Relaxation rate of a birth–death process with division

A count n = 0, 1, 2, … rises by one at rate b(n) = 3 + 0.5n (inflow + division) and falls by one at rate d(n) = 6 min(n, 4) + max(n − 4, 0) (service + impatience). Bound the generator's gap Δ, with no cut-off on n.

Bounds are rounded outwards (lower ones down, upper ones up), and the constant B in Hardy's inequality is rounded up. Percentages come from the printed bounds.

For any observable f, the differences f(n+1) − f(n) decay under a tridiagonal matrix whose row n is −d(n), a(n) = b(n) + d(n+1), −b(n+1). Constants drop out, so its lowest level is Δ. A positive trial vector with successive ratios v(n) gives Chen's Barta-type bound Δ ≥ inf κ(n), κ = a(n) − d(n)/v(n−1) − b(n+1)v(n).
With v = 1, κ = 0.5 for n ≥ 4, and runs 5.5, 5.5, 5.5, 5.5, 0.5, 0.5, 0.5, …. Its least value is at n = 4, so Δ ≥ 1/2.
With v = 4/3, κ = (n + 52)/12 for n ≥ 4, and runs 13/3, 17/3, 7, 25/3, 14/3, 4.75, …. Its least value is at n = 0, so Δ ≥ 13/3.

From π(n+1)/π(n) = b(n)/d(n+1), the equilibrium π runs 0.59, 0.30, 0.087, 0.019, 0.0036, …, with median 0. Hardy's inequality gives Δ ≥ 1/(4B), where B is the largest product of a tail's probability and the resistance Σ1/(πb) between it and the median. From the unrounded π, the largest is 0.407 × 0.562 for n ≥ 1. So Δ ≥ 1/(4 × 0.229) ≥ 1.09.

To force κ ≥ x, take p(n) = b(n+1)v(n) from the pivots p(n) = a(n) − x − b(n)d(n)/p(n−1):
n | b | d | a | p at x = 5.4, rounded down | at 5.5, up
0 | 3 | 0 | 9 | 3.6 | 3.5
1 | 3.5 | 6 | 15.5 | 4.26 | 4
2 | 4 | 12 | 22 | 5.33 | 4.5
3 | 4.5 | 18 | 28.5 | 7.9 | 5
4 | 5 | 24 | 30 | – | 0.5
5 | 5.5 | 25 | 31.5 | – | −249
As p(3) ≥ (3/2)b(4), continue with v = 3/2. Then κ(4 + j) − 5.4 ≥ (5j + 21)/60 ≥ 0, so Δ ≥ 5.4. The pivot −249 shows that a finite block has a level at or below 5.5, so Δ ≤ 5.5.

The same two tests, with x optimized:
pivots kept | tail v | Δ ≥ | Δ ≤ | width over the best upper bound | seconds
2 | 11/8 | 4.89 | 6.64 | 32% | 0.02
5 | 13/9 | 5.4297 | 5.503 | 1.3% | 0.02
7 | 10/7 | 5.43141 | 5.448 | 0.31% | 0.02
9 | 7/5 | 5.43203 | 5.4358 | 0.069% | 0.02
11 | 11/8 | 5.43216 | 5.43312 | 0.018% | 0.02
14 | 4/3 | 5.43220 | 5.43234 | 0.0026% | 0.02
16 | 4/3 | 5.43221 | 5.43225 | <0.001% | 0.02

So 5.43221 ≤ Δ ≤ 5.43225, a width of under 0.001% of the upper bound. Hardy reaches 20% of that bound, and v = 4/3 reaches 80%. The test function n has ⟨b⟩/Var n ≈ 3.27/0.600, about 1.00 times that bound (uncertified).